Rydberg blockade on an 18-site patch of the triangular lattice, at detuning Δ = 1.5

18 atoms sit on a triangular grid of spacing 1 (dots are empty):
 .   .   1   .   .
   2   3   4   5
 .   6   7   8   .
   9  10  11  12
13  14   .  15  16
  17   .   .  18
A radius of 1.3 blockades 34 pairs. No such pair may be doubly excited. In units of half the Rabi frequency, H = −Σ σˣᵢ − Δk on the allowed configurations, where k counts excited atoms and Δ = 1.5. Bound the lowest energy E₀.

Bounds, including those on Hψ/ψ, ⟨k⟩ and the cliques' levels, are rounded outwards (lower ones down, upper ones up). Widths come from the printed bounds.

Keeping the blockade only inside the cliques {1,3,4}, {2}, {5}, {6,7,10}, {8,11,12}, {9}, {13,14,17}, {15,16,18} enlarges the space, which can only lower the energy. Each clique is then a superatom whose drive grows as √size, with lowest level −(1.5 + √(2.25 + 4×3))/2 > −2.638 and −(1.5 + √(2.25 + 4×1))/2 = −2, so E₀ ≥ −5×2.638 − 3×2 = −19.19.

Off-diagonal elements are ≤ 0, so E₀ ≥ min Hψ/ψ for any ψ > 0 (Barta). The N(k) configurations with k excitations leave at most F(k) atoms free to be excited. Take ψ = 1.08ᵏ. Then Hψ/ψ (last column) is lowest for an excited set that leaves the most free:
k | N | such a set | its free atoms | F | −k/1.08 − 1.5k − 1.08F ≥
0 | 1 | {} | {1…18} | 18 | −19.44
1 | 18 | {1} | {2,5…18} | 15 | −18.63
2 | 119 | {1,2} | {5,7…18} | 13 | −18.9
3 | 365 | {1,2,5} | {7,9…18} | 11 | −19.16
4 | 539 | {1,2,5,7} | {9,12…18} | 8 | −18.35
5 | 371 | {1,2,5,9,17} | {7,11,12,15,16,18} | 6 | −18.61
6 | 114 | {1,2,5,7,9,17} | {12,15,16,18} | 4 | −18.88
7 | 16 | {1,2,5,7,9,12,17} | {18} | 1 | −18.07
8 | 1 | {1,2,5,7,9,12,17,18} | {} | 0 | −19.41
So this ψ gives E₀ ≥ −19.44. From above, ψ = 2.7ᵏ weights the rows by N×7.29ᵏ, mostly k = 4 (2.9%), k = 5 (14.7%), k = 6 (33.0%), k = 7 (33.7%) and k = 8 (15.4%). The unrounded weights give ⟨k⟩ ≥ 6.430, so E₀ ≤ −(1.5 + 2/2.7)⟨k⟩ ≤ −14.40.

Now let ψ be any function of k. Barta gives E₀ ≥ −18.61 if every ratio r(k) = ψ(k+1)/ψ(k) has F(k)r(k) ≤ 18.61 − 1.5k − k/r(k−1). Rounding each down:
  r(0) = 18.61/18 → 1.033
  r(1) = (18.61 − 1.5 − 1/1.033)/15 → 1.076
  r(2) = (18.61 − 3 − 2/1.076)/13 → 1.057
  r(3) = (18.61 − 4.5 − 3/1.057)/11 → 1.024
  r(4) = (18.61 − 6 − 4/1.024)/8 → 1.087
  r(5) = (18.61 − 7.5 − 5/1.087)/6 → 1.085
  r(6) = (18.61 − 9 − 6/1.085)/4 → 1.02
  r(7) = (18.61 − 10.5 − 7/1.02)/1 → 1.247
and finally 18.61 − 12 − 8/1.247 ≈ 0.19 ≥ 0. This is a tridiagonal eigenproblem with squared off-diagonals (k+1)F(k) = 18, 30, 39, 44, 40, 36, 28, 8. Rayleigh's upper bound replaces F(k) by its mean (k+1)N(k+1)/N(k), giving 18, 2²×119/18 ≈ 26.4, 3²×365/119 ≈ 27.6, 4²×539/365 ≈ 23.6, 5²×371/539 ≈ 17.2, 6²×114/371 ≈ 11.1, 7²×16/114 ≈ 6.88, 8²×1/16 ≈ 4.00.

Or each excited atom brings its own factor:
atoms | neighbours | factor | true occupation ≈
1 | 1: {3,4} | 1.6 | 0.80
2, 5 | 2: {3,6} | 1.54 | 0.79
17, 18 | 17: {13,14} | 1.47 | 0.75
13, 16 | 13: {9,14,17} | 0.57 | 0.01
9, 12 | 9: {6,10,13,14} | 1.47 | 0.73
14, 15 | 14: {9,10,13,17} | 0.57 | 0.01
3, 4 | 3: {1,2,4,6,7} | 0.36 | 0.001
6, 8 | 6: {2,3,7,9,10} | 0.57 | 0.001
10, 11 | 10: {6,7,9,11,14} | 0.57 | 0.01
7 | 7: {3,4,6,8,10,11} | 1.47 | 0.74
Of the 1544 configurations, none is worse than the first of these three:
  {1,2,5,7,9,12,17,18} excited, none free: −12 − 1/1.6 − 2/1.54 − 5/1.47 ≥ −17.326
  none excited, all free: −1.6 − 2×1.54 − 2×0.36 − 8×0.57 − 5×1.47 ≥ −17.310
  {2,4,9,11,16,17} excited, none free: −9 − 1/1.54 − 1/0.36 − 2/1.47 − 2/0.57 ≥ −17.297
So E₀ ≥ −17.326, against −19.44 with one factor.

Barta's and Rayleigh's bounds, each optimized separately, with parameters counted after symmetry and widths relative to the 4.1374 that driving provably gains below −12:
  ψ(k), from the two tridiagonal eigenvalues (8 parameters): [−18.6016, −14.5896], 97.0%
  a factor per excited atom (10 parameters): [−17.3158, −16.1227], 29%
  × a function of k (17 parameters): [−16.8312, −16.1253], 17%
  × a factor per free atom (24 parameters, 0.3 s): [−16.2086, −16.1370], 1.7%
  × pair factors at distance 2 in the blockade graph (43 parameters, 0.9 s): [−16.1655, −16.1372], 0.68%
  eigenvector (all 1544 configurations): [−16.1375, −16.1374]

Elsewhere ψ(k) gives [−3.92, −3.64] at Δ = −4, [−11.57, −8.93] at Δ = 0, [−21.47, −17.88] at Δ = 2 and [−160.41, −160.19] at Δ = 20. For large Δ the ends approach −8Δ − 8/Δ and −8Δ − 4.00/Δ.